Rydberg blockade on a 17-site patch of the honeycomb lattice, at detuning Δ = 2

17 atoms sit on a triangular grid of spacing 1 (dots are empty):
 .   .   1   .   .
   2   3   .   .   .
 4   .   5   6   .
   7   8   .   9   .
 .   .  10  11   .
  12  13   .  14  15
 .   .  16  17   .
A radius of 1.9 blockades 48 pairs. No such pair may be doubly excited. In units of half the Rabi frequency, H = −Σ σˣᵢ − Δk on the allowed configurations, where k counts excited atoms and Δ = 2. Bound the lowest energy E₀.

Bounds, including those on Hψ/ψ, ⟨k⟩ and the cliques' levels, are rounded outwards (lower ones down, upper ones up). Widths come from the printed bounds.

Keeping the blockade only inside the cliques {1,2,3,5}, {4,7,8}, {6,9}, {10,12,13,16}, {11,14,15,17} enlarges the space, which can only lower the energy. Each clique is then a superatom whose drive grows as √size, with lowest level −(2 + √(4 + 4×4))/2 > −3.237, −(2 + √(4 + 4×3))/2 = −3 and −(2 + √(4 + 4×2))/2 > −2.733, so E₀ ≥ −3×3.237 − 3 − 2.733 = −15.444.

Off-diagonal elements are ≤ 0, so E₀ ≥ min Hψ/ψ for any ψ > 0 (Barta). The N(k) configurations with k excitations leave at most F(k) atoms free to be excited. Take ψ = 0.9ᵏ. Then Hψ/ψ (last column) is lowest for an excited set that leaves the most free:
k | N | such a set | its free atoms | F | −k/0.9 − 2k − 0.9F ≥
0 | 1 | {} | {1…17} | 17 | −15.3
1 | 17 | {1} | {4,6…17} | 13 | −14.82
2 | 88 | {1,4} | {6,9…17} | 10 | −15.23
3 | 166 | {1,4,6} | {10,12…17} | 7 | −15.64
4 | 115 | {1,4,6,15} | {10,12,13,16} | 4 | −16.05
5 | 25 | {1,4,6,10,15} | {} | 0 | −15.56
So this ψ gives E₀ ≥ −16.05. From above, ψ = 1.5ᵏ weights the rows by N×2.25ᵏ ≈ 1, 38.3, 446, 1891, 2947, 1442. The unrounded weights give ⟨k⟩ ≥ 3.784, so E₀ ≤ −(2 + 2/1.5)⟨k⟩ ≤ −12.61.

Now let ψ be any function of k. Barta gives E₀ ≥ −15.73 if every ratio r(k) = ψ(k+1)/ψ(k) has F(k)r(k) ≤ 15.73 − 2k − k/r(k−1). Rounding each down:
  r(0) = 15.73/17 → 0.925
  r(1) = (15.73 − 2 − 1/0.925)/13 → 0.972
  r(2) = (15.73 − 4 − 2/0.972)/10 → 0.967
  r(3) = (15.73 − 6 − 3/0.967)/7 → 0.946
  r(4) = (15.73 − 8 − 4/0.946)/4 → 0.875
and finally 15.73 − 10 − 5/0.875 ≈ 0.016 ≥ 0. This is a tridiagonal eigenproblem with squared off-diagonals (k+1)F(k) = 17, 26, 30, 28, 20. Rayleigh's upper bound replaces F(k) by its mean (k+1)N(k+1)/N(k), giving 17, 2²×88/17 ≈ 20.7, 3²×166/88 ≈ 17.0, 4²×115/166 ≈ 11.1, 5²×25/115 ≈ 5.43.

Barta's and Rayleigh's bounds, each optimized separately, with parameters counted after symmetry and widths relative to the 3.5131 that driving provably gains below −10:
  ψ(k), from the two tridiagonal eigenvalues (5 parameters): [−15.7237, −12.7099], 86%
  a factor per excited atom (17 parameters): [−15.1384, −13.4236], 49%
  × a function of k (21 parameters): [−14.6405, −13.4301], 34%
  × a factor per free atom (36 parameters, 0.2 s): [−13.8541, −13.4992], 10%
  × pair factors at distance 2 in the blockade graph (87 parameters, 1 s): [−13.6759, −13.5062], 4.8%
  eigenvector (all 412 configurations): [−13.5132, −13.5131]

Elsewhere ψ(k) gives [−3.56, −3.26] at Δ = −4, [−9.23, −7.26] at Δ = 0 and [−100.99, −100.27] at Δ = 20. For large Δ the ends approach −5Δ − 20/Δ and −5Δ − 5.43/Δ.